Finite-size gap criteria for a qutrit chain with a matrix-product ground state

On an infinite chain with the states |0⟩, |1⟩, |2⟩, Ω has amplitudes ⋯A(s₁)A(s₂)⋯, where
A(0) = [[1,−1], [−2,1]]
A(1) = [[2,−2], [0,2]]
A(2) = [[2,−1], [2,−2]]
In H = Σhᵢ, each h projects 2 adjacent sites on the kernel of their density matrix in Ω. Bound the bulk gap Δ.

All bounds are rounded outwards (lower ones down, upper ones up). The percentage width comes from the printed bounds, as does the percentage after “at least”, which is rounded down.

The entries of A(s₁)A(s₂) give the 2-site states that occur in Ω:
(1,1): 3|00⟩ + 2|01⟩ + 6|10⟩ + 4|11⟩ + 4|20⟩ + 4|21⟩ + 2|22⟩
(1,2): −2|00⟩ − 4|01⟩ + |02⟩ − 4|10⟩ − 8|11⟩ + 2|12⟩ − 3|20⟩ − 6|21⟩
(2,1): −4|00⟩ − 4|01⟩ − 2|02⟩ − 4|10⟩ + 4|12⟩ + 6|20⟩ + 4|21⟩
(2,2): 3|00⟩ + 6|01⟩ + 2|10⟩ + 4|11⟩ − 4|12⟩ − 4|20⟩ − 8|21⟩ + 2|22⟩
They span 4 of 9 dimensions. Products of length 2 span all 2×2 matrices and 3 sites have exactly 4 zero-energy states. So on any longer stretch those differ only by their end indices, and Ω is the infinite chain's only one. The range of h is the orthogonal complement, spanned by these vectors:
|02⟩ + |11⟩ + 2|12⟩ − |20⟩
|01⟩ − |10⟩ − |11⟩ − |12⟩ + |21⟩ + 2|22⟩
2|00⟩ + |01⟩ − |02⟩ − |10⟩ − |11⟩ + |20⟩ − |22⟩
|01⟩ + 3|02⟩ − |10⟩ + |20⟩
2|00⟩ − 3|01⟩ − |10⟩ + |11⟩ − 2|12⟩ + |22⟩

H² is H plus anticommutators, and only those of overlapping terms can be negative. Projectors obey {h₁,h₂} ≥ −c(h₁ + h₂), where c² is the largest eigenvalue x < 1 of h₁h₂. Its distinct blocks with such an x above 0:
On the 27 states connected to |000⟩ h₁ and h₂ have ranks 15 and 15; x = 0.3542
So c ≤ 0.596: H² ≥ (1 − 2c)H has coefficient −0.192 and fails.

Finite-size criteria. Let εₘ be the least nonzero level of m consecutive terms. Here ε₅ ≥ 0.4888, so for weights wⱼ the translates of (Σwⱼhⱼ)² sum to at least ε₅(Σwⱼ)²H/5, by Cauchy–Schwarz. That sum counts the products of terms n apart with weight qₙ = Σwⱼwⱼ₊ₙ. Compared with q₁H², it lacks only products of commuting terms, which are ≥ 0, and h² = h bounds its excess.
Knabe's flat weights: w = (1, 1, 1, 1, 1), q = (5, 4, 3, 2, 1), so 4H² + H ≥ (5²/5)·0.4888H, and Δ ≥ 0.361.
Gosset and Mozgunov's j(m + 1 − j): w = (5, 8, 9, 8, 5), q = (259, 224, 154, 80, 25), so 224H² + 35H ≥ (35²/5)·0.4888H, and Δ ≥ 0.378.

The transfer map E(X) = ΣA(s)XA(s)ᵀ is [[9,−7,−7,6], [2,1,0,−3], [2,0,1,−3], [8,−6,−6,9]] on X₁₁,X₁₂,X₂₁,X₂₂. From (x − 1)(x − 17)(x² − 2x + 9) = 0 its top eigenvalue is λ = 17, with left eigenvector L = [[2,−2], [−2,3]] and right R = [[23,−2], [−2,26]]. The next in modulus is 3.00e^(±0.39πi), so the correlation length is 0.577.

One site has density matrix [[199,204,−68], [204,296,−82], [−68,−82,66]]/561. A single mode Σₓe^(ikx)(Oₓ − ⟨O⟩)Ω is orthogonal to Ω, so Δ is at most its energy f/S, where f and S are the Fourier sums over all x of ⟨O₀†HOₓ⟩ and of the connected Cₓ = ⟨O₀†Oₓ⟩. Cₓ and S come from unrounded values:
O | ⟨O⟩ | C₀, C₁, C₂ | f | k | S | Δ ≤
|0⟩⟨0| | 199/561 | 0.229, −0.00829, 0.00277 | 0.277 − 0.0438 cos k | 0 | 0.219 | 1.07
|0⟩⟨1| | 4/11 | 0.395, 0.0557, −0.000978 | 0.484 + 0.130 cos k | π/3 | 0.454 | 1.21
|0⟩⟨2| | −4/33 | 0.103, −0.0258, 0.00192 | 0.1353 − 0.05276 cos k | π | 0.1576 | 1.20
|1⟩⟨0| | 4/11 | 0.222, 0.0557, −0.000978 | 0.1869 + 0.04483 cos k | 0 | 0.3296 | 0.704
|1⟩⟨1| | 296/561 | 0.249, −0.0418, −0.00710 | 0.2719 − 0.1049 cos k | π/3 | 0.2133 | 1.03
|1⟩⟨2| | −82/561 | 0.0963, 0.0298, 7.48×10⁻⁷ | 0.093271 + 0.038605 cos k | 0 | 0.15386 | 0.858
|2⟩⟨0| | −4/33 | 0.340, −0.0258, 0.00192 | 0.3524 − 0.09372 cos k | 0 | 0.2928 | 0.884
|2⟩⟨1| | −82/561 | 0.506, 0.0298, 7.48×10⁻⁷ | 0.583 + 0.0306 cos k | 0 | 0.564 | 1.09
|2⟩⟨2| | 2/17 | 30/289, 0, 0 | 0.1226 − 0.002478 cos k | 0 | 30/289 | 1.16
Optimizing a plane wave of one tensor B that replaces the A's on 1, 2, 3, 4, 5 sites (8, 24, 72, 216, 648 parameters, 3 s) gives Δ ≤ 0.549, 0.5376, 0.53713, 0.53711, 0.53711 at k = 17π/48.

The lower bounds from each length follow. A semidefinite program also finds a γ for which H² − γH splits into positive m-term pieces and positive distant products, so Δ ≥ γ.
m | largest matrix | εₘ ≥ | Knabe | Gosset–Mozgunov | unknowns in the program | γ | seconds
2 | 27 | 0.4048 | none | none | 15 | 0.400 | 0.02
3 | 81 | 0.4702 | 0.2053 | 0.236 | 276 | 0.5297 | 0.2
4 | 243 | 0.4880 | 0.317 | 12/35 | 3003 | 0.53642 | 11
5 | 729 | 0.4888 | 0.361 | 0.378 | – | not run | 0.6

So 0.53642 ≤ Δ ≤ 0.53711, a width of 0.13% of the upper bound. The level ε₅ ≤ 0.4889, with 42, 47, 7, 3, 1% of its energy on successive terms, lies at least 8.8% below Δ: the ends put it inside the bulk gap.

Multiplying A(2) by t and rebuilding h gives these brackets, from γ on 3 terms and B on 4 sites:
t | correlation length | Δ
1/3 | 0.588 | 0.162 to 0.167
1/2 | 0.560 | 0.284 to 0.291
1 | 0.577 | 0.529 to 0.538
2 | 0.771 | 0.292 to 0.307
3 | 1.47 | 0.0745 to 0.113
So t = 1 has a larger gap than t = 1/2, despite its longer correlation length.